An exotic atom with one p̄ and three K⁻ around a charge 5

One p̄ and three K⁻, with masses rounded to 15/8 and 1, move in the continuum around a fixed point charge, with Coulomb forces alone: H = Σ (pᵢ²/(2mᵢ) − 5/rᵢ) + Σ 1/rᵢⱼ. The K⁻ are bosons. Bound the lowest energy E.

Final and intermediate bounds are rounded outwards (lower ones down, upper ones up). Gaps come from the printed bounds.

1. No repulsion. The 1s orbitals have exponents 75/8 and 5 and energies −375/16 and −25/2, so E ≥ −375/16 − 3·(25/2) = −975/16 ≥ −60.94.

2. Pair projections. By Cauchy–Schwarz, 1/rᵢⱼ is at least 1/⟨rᵢⱼ⟩ times the projector on both being in 1s. For 1s exponents a and b, ⟨r⟩ = 3/(2a) + 3/(2b) − (3a² + 7ab + 3b²)/(2(a + b)³). With lengths in units of 1/5:
p̄K⁻: ⟨r⟩ = 3/(15/4) + 3/2 − (3·(15/8)² + 7·(15/8) + 3·1²)/(2·(23/8)³) ≤ 1.739, and 5/1.739 ≥ 2.875
K⁻K⁻: ⟨r⟩ = 35/16 ≤ 2.188, and 5/2.188 ≥ 2.285
Leaving 1s costs at least 17.57 for p̄ and 9.37 for K⁻. The projectors commute, so it's enough to list the extra energy by how many of each species stay in 1s:
(1, 3): 3·2.875 + 3·2.285 = 15.48
(1, 2): 9.37 + 2·2.875 + 2.285 = 17.405
(0, 3): 17.57 + 3·2.285 = 24.425
In all other cases the excitations alone cost more than the first row. The least is at (1, 3), so E ≥ −975/16 + 15.48 ≥ −45.46.

3. A trial state. The orbital e^(−ar) has ⟨p²⟩ = a² and ⟨1/r⟩ = a, and repels e^(−br) by ab(a² + 3ab + b²)/(a + b)³. Use e^(−9r) for p̄ and e^(−3.7r) for K⁻.
p̄: 9²/(15/4) − 5·9 = −23.4
K⁻: 3.7²/2 − 5·3.7 ≤ −11.65
p̄K⁻: ⟨1/r⟩ = 9·3.7·(9² + 3·9·3.7 + 3.7²)/12.7³ ≤ 3.164
K⁻K⁻: ⟨1/r⟩ = 5·3.7/8 ≤ 2.313
E ≤ −23.4 − 3·11.65 + 3·3.164 + 3·2.313 ≤ −41.91.

Result: −45.46 ≤ E ≤ −41.91. The gap is 18.7% of the trial energy's rise above step 1, 19.03. The trial orbitals correspond to charges of about 4.80 for p̄ and 3.70 for K⁻.

Second case. One p̄ and three K⁻, with masses rounded to 15/8 and 1, move in the continuum around a fixed point charge, with Coulomb forces alone: H = Σ (pᵢ²/(2mᵢ) − 8/rᵢ) + Σ 1/rᵢⱼ.

1. No repulsion. The 1s orbitals have exponents 15 and 8 and energies −60 and −32, so E ≥ −60 − 3·32 = −156.

2. Pair projections. With lengths in units of 1/8:
p̄K⁻: ⟨r⟩ = 3/(15/4) + 3/2 − (3·(15/8)² + 7·(15/8) + 3·1²)/(2·(23/8)³) ≤ 1.739, and 8/1.739 ≥ 4.600
K⁻K⁻: ⟨r⟩ = 35/16 ≤ 2.188, and 8/2.188 ≥ 3.656
Leaving 1s costs at least 45 for p̄ and 24 for K⁻.
(1, 3): 3·4.600 + 3·3.656 = 24.768
(1, 2): 24 + 2·4.600 + 3.656 = 36.856
(0, 3): 45 + 3·3.656 = 55.968
In all other cases the excitations alone cost more than the first row. The least is at (1, 3), so E ≥ −156 + 24.768 ≥ −131.24.

3. A trial state. Use e^(−14.4r) for p̄ and e^(−6.8r) for K⁻.
p̄: 14.4²/(15/4) − 8·14.4 ≤ −59.90
K⁻: 6.8²/2 − 8·6.8 = −31.28
p̄K⁻: ⟨1/r⟩ = 14.4·6.8·(14.4² + 3·14.4·6.8 + 6.8²)/21.2³ ≤ 5.626
K⁻K⁻: ⟨1/r⟩ = 5·6.8/8 = 4.25
E ≤ −59.90 − 3·31.28 + 3·5.626 + 3·4.25 ≤ −124.11.

Result: −131.24 ≤ E ≤ −124.11. The gap is 22.4% of the trial energy's rise above step 1, 31.89. The trial orbitals correspond to charges of about 7.68 for p̄ and 6.80 for K⁻.

Third case. Two p̄ and two K⁻, with masses rounded to 15/8 and 1, move in the continuum around a fixed point charge, with Coulomb forces alone: H = Σ (pᵢ²/(2mᵢ) − 10/rᵢ) + Σ 1/rᵢⱼ. The p̄ are spin-½ fermions.

1. No repulsion. The 1s orbitals have exponents 75/4 and 10 and energies −375/4 and −50, so E ≥ −2·(375/4) − 2·50 = −287.5.

2. Pair projections. With lengths in units of 1/10:
p̄p̄: ⟨r⟩ = 35/(16·(15/8)) ≤ 1.167, and 10/1.167 ≥ 8.568
p̄K⁻: ⟨r⟩ = 3/(15/4) + 3/2 − (3·(15/8)² + 7·(15/8) + 3·1²)/(2·(23/8)³) ≤ 1.739, and 10/1.739 ≥ 5.750
K⁻K⁻: ⟨r⟩ = 35/16 ≤ 2.188, and 10/2.188 ≥ 4.570
Leaving 1s costs at least 70.31 for p̄ and 37.5 for K⁻.
(2, 2): 8.568 + 4·5.750 + 4.570 = 36.138
(2, 1): 37.5 + 8.568 + 2·5.750 = 57.568
(1, 2): 70.31 + 2·5.750 + 4.570 = 86.38
In all other cases the excitations alone cost more than the first row. The least is at (2, 2), so E ≥ −575/2 + 36.138 ≥ −251.37.

3. A trial state. Use e^(−18r) for p̄ and e^(−8.5r) for K⁻, with opposite spins for the two p̄.
p̄: 18²/(15/4) − 10·18 = −93.6
K⁻: 8.5²/2 − 10·8.5 ≤ −48.87
p̄p̄: ⟨1/r⟩ = 5·18/8 = 11.25
p̄K⁻: ⟨1/r⟩ = 18·8.5·(18² + 3·18·8.5 + 8.5²)/26.5³ ≤ 7.032
K⁻K⁻: ⟨1/r⟩ = 5·8.5/8 ≤ 5.313
E ≤ −2·93.6 − 2·48.87 + 11.25 + 4·7.032 + 5.313 ≤ −240.24.

Result: −251.37 ≤ E ≤ −240.24. The gap is 23.6% of the trial energy's rise above step 1, 47.26. The trial orbitals correspond to charges of about 9.60 for p̄ and 8.50 for K⁻.

Fourth case. Two p̄ and two K⁻, with masses rounded to 15/8 and 1, move in the continuum around a fixed point charge, with Coulomb forces alone: H = Σ (pᵢ²/(2mᵢ) − 12/rᵢ) + Σ 1/rᵢⱼ. The p̄ are spin-½ fermions.

1. No repulsion. The 1s orbitals have exponents 45/2 and 12 and energies −135 and −72, so E ≥ −2·135 − 2·72 = −414.

2. Pair projections. With lengths in units of 1/12:
p̄p̄: ⟨r⟩ = 35/(16·(15/8)) ≤ 1.167, and 12/1.167 ≥ 10.282
p̄K⁻: ⟨r⟩ = 3/(15/4) + 3/2 − (3·(15/8)² + 7·(15/8) + 3·1²)/(2·(23/8)³) ≤ 1.739, and 12/1.739 ≥ 6.900
K⁻K⁻: ⟨r⟩ = 35/16 ≤ 2.188, and 12/2.188 ≥ 5.484
Leaving 1s costs at least 101.25 for p̄ and 54 for K⁻.
(2, 2): 10.282 + 4·6.900 + 5.484 = 43.366
(2, 1): 54 + 10.282 + 2·6.900 = 78.082
(1, 2): 101.25 + 2·6.900 + 5.484 = 120.534
In all other cases the excitations alone cost more than the first row. The least is at (2, 2), so E ≥ −414 + 43.366 ≥ −370.64.

3. A trial state. Use e^(−21.5r) for p̄ and e^(−10.5r) for K⁻, with opposite spins for the two p̄.
p̄: 21.5²/(15/4) − 12·21.5 ≤ −134.73
K⁻: 10.5²/2 − 12·10.5 ≤ −70.87
p̄p̄: ⟨1/r⟩ = 5·21.5/8 ≤ 13.438
p̄K⁻: ⟨1/r⟩ = 21.5·10.5·(21.5² + 3·21.5·10.5 + 10.5²)/32³ ≤ 8.610
K⁻K⁻: ⟨1/r⟩ = 5·10.5/8 ≤ 6.563
E ≤ −2·134.73 − 2·70.87 + 13.438 + 4·8.610 + 6.563 ≤ −356.75.

Result: −370.64 ≤ E ≤ −356.75. The gap is 24.3% of the trial energy's rise above step 1, 57.25. The trial orbitals correspond to charges of about 11.5 for p̄ and 10.5 for K⁻. Each particle outside 1s adds at least 34.7 in step 2, where (2, 1) is the cheapest of all cases, so their mean number in the ground state is at most 13.89/34.7 ≤ 0.41.